Partition function of an Ising ferromagnet on a random cubic graph

Spins σ = ±1 on sites a to n have H = −ΣJσσ′ over 21 bonds.
J = 1: ab, al, bi, bm, cg, ci, cn, dj, eg, en, hl, jm
J = 2: ag, dh, fi, km
J = 3: df, eh, fk, jk, ln
Bound ln Z at kT = 4.

Bounds are rounded outwards (lower ones down, upper ones up), and the gaps between them come from the printed numbers.

As a trial state, keep only the tree ag, al, bi, cn, df, dh, eh, fi, fk, hl, jk, km, ln. Correlations multiply along it, with t₁ = tanh(1/4) = 0.2449, t₂ = tanh(1/2) = 0.4621 and t₃ = tanh(3/4) = 0.6351, so the other bonds' J⟨σσ⟩ are: ab via lhdfi, t₁³t₂²t₃; bm via ifk, t₁t₂²t₃; cg via nla, t₁²t₂t₃; ci via nlhdf, t₁²t₂²t₃²; dj via fk, t₃³; eg via hla, t₁²t₂t₃; en via hl, t₁t₃²; jm via k, t₂t₃. Gibbs–Bogoliubov adds (t₂t₃ + t₁t₃² + t₃³ + 2t₁²t₂t₃ + t₁t₂²t₃ + t₁³t₂²t₃ + t₁²t₂²t₃²)/T to 14 ln 2 + 4 ln cosh(1/2) + 4 ln cosh(1/4) + 5 ln cosh(3/4), so ln Z ≥ 11.780. Retuning the tree's correlations gives 11.834, with km moving most, to 0.62.

If a random tree contains each bond with probability ρ, then H is the mean of tree models with couplings J/ρ, and convexity bounds ln Z from above. With the two trees
al, bi, bm, cg, ci, df, dh, eh, fk, hl, jk, jm, ln
ab, ag, cn, df, dh, dj, eg, eh, en, fi, jk, km, ln
equally likely, ln Z ≤ 14 ln 2 + 7 ln cosh(1/2) + (3/2) ln cosh(1) + 4 ln cosh(3/4) + (1/2) ln cosh(3/2) ≤ 12.657. Weighting all spanning trees by Π|J| makes ρ = |J| times the effective resistance: it runs from about 0.40 on jm to about 0.79 on dh. The unrounded values give 12.664.

Any n sites can hold Σρ ≤ n − 1, and within that limit the best ρ evens out |J|/ρ. Taking the densest part each time, and then contracting it, gives the bonds among d, f, j, k, with Σ|J| = 10 for three tree bonds; then eh, with Σ|J| = 3 for one tree bond; then jm, km, with Σ|J| = 3 for one tree bond; then ln, with Σ|J| = 3 for one tree bond; then the rest, with Σ|J| = 16 for seven tree bonds. So ln Z ≤ 14 ln 2 + 3 ln cosh(5/6) + 3 ln cosh(3/4) + 7 ln cosh(4/7) ≤ 12.505, whatever the signs.

Splitting Z by the relative signs of some spins merges them into one, which feels the sum of their fields. Each line bounds one branch's ln Z with its own best ρ, after any constant ΣJσσ′/T among the merged spins.
f = j: field 4d + 2i + 6k + m; 13 ln 2 + ln cosh(3/2) + ln cosh(1) + 3 ln cosh(3/4) + 7 ln cosh(4/7) ≤ 12.1606
f = −j: field 2d + 2i − m; 13 ln 2 + 2 ln cosh(3/4) + 7 ln cosh(15/28) + 3 ln cosh(1/2) ≤ 10.8476
f = j = b: field a + 4d + 3i + 6k + 2m; 12 ln 2 + ln cosh(3/2) + 2 ln cosh(1) + 3 ln cosh(3/4) + 5 ln cosh(3/5) ≤ 11.667
f = j = −b: field −a + 4d + i + 6k; 12 ln 2 + ln cosh(3/2) + ln cosh(1) + 2 ln cosh(3/4) + 4 ln cosh(9/16) + 3 ln cosh(1/2) ≤ 11.086
f = −j = b: field a + 2d + 3i; 12 ln 2 + 3 ln cosh(3/4) + 6 ln cosh(7/12) + ln cosh(1/2) ≤ 10.181
f = −j = −b: field −a + 2d + i − 2m; 12 ln 2 + 2 ln cosh(3/4) + 5 ln cosh(11/20) + 4 ln cosh(1/2) ≤ 10.036
The table sums Z over these branches and those of further splits, giving each its own retuned tree for the lower bound. The spins are picked greedily for the upper bound, in an untimed search. Gaps are relative to ln Z − 14 ln 2, which by enumeration is 2.343.
spins merged | ln Z ≥ | ln Z ≤ | gap | time
fj | 11.860 | 12.399 | 23% | 0.1 s
fjb | 11.887 | 12.351 | 20% | 0.2 s
fjbk | 11.892 | 12.342 | 19% | 0.4 s
fjbkm | 11.891 | 12.342 | 19% | 0.9 s
fjbkmd | 11.896 | 12.343 | 19% | 1 s
fjbkmdl | 11.960 | 12.280 | 14% | 2 s
fjbkmdle | 11.985 | 12.203 | 9.3% | 4 s

Of one ring of 3 bonds, none is frustrated; of three rings of 4 bonds, none is frustrated. Enumeration gives the levels −35 (×2), −29 (×4), −27 (×14), −25 (×38), … and ln Z = 12.047. Bethe's choice ρ = 1 gives 11.847, which the bounds already show to be too low. At other temperatures, without branching, ln Z is bounded as follows.
T | tree ≥ | exact | reweighted ≤
16 | 9.83 | 9.85 | 9.90
8 | 10.22 | 10.29 | 10.45
2 | 18.43 | 18.59 | 19.13
1 | 35.69 | 35.70 | 35.78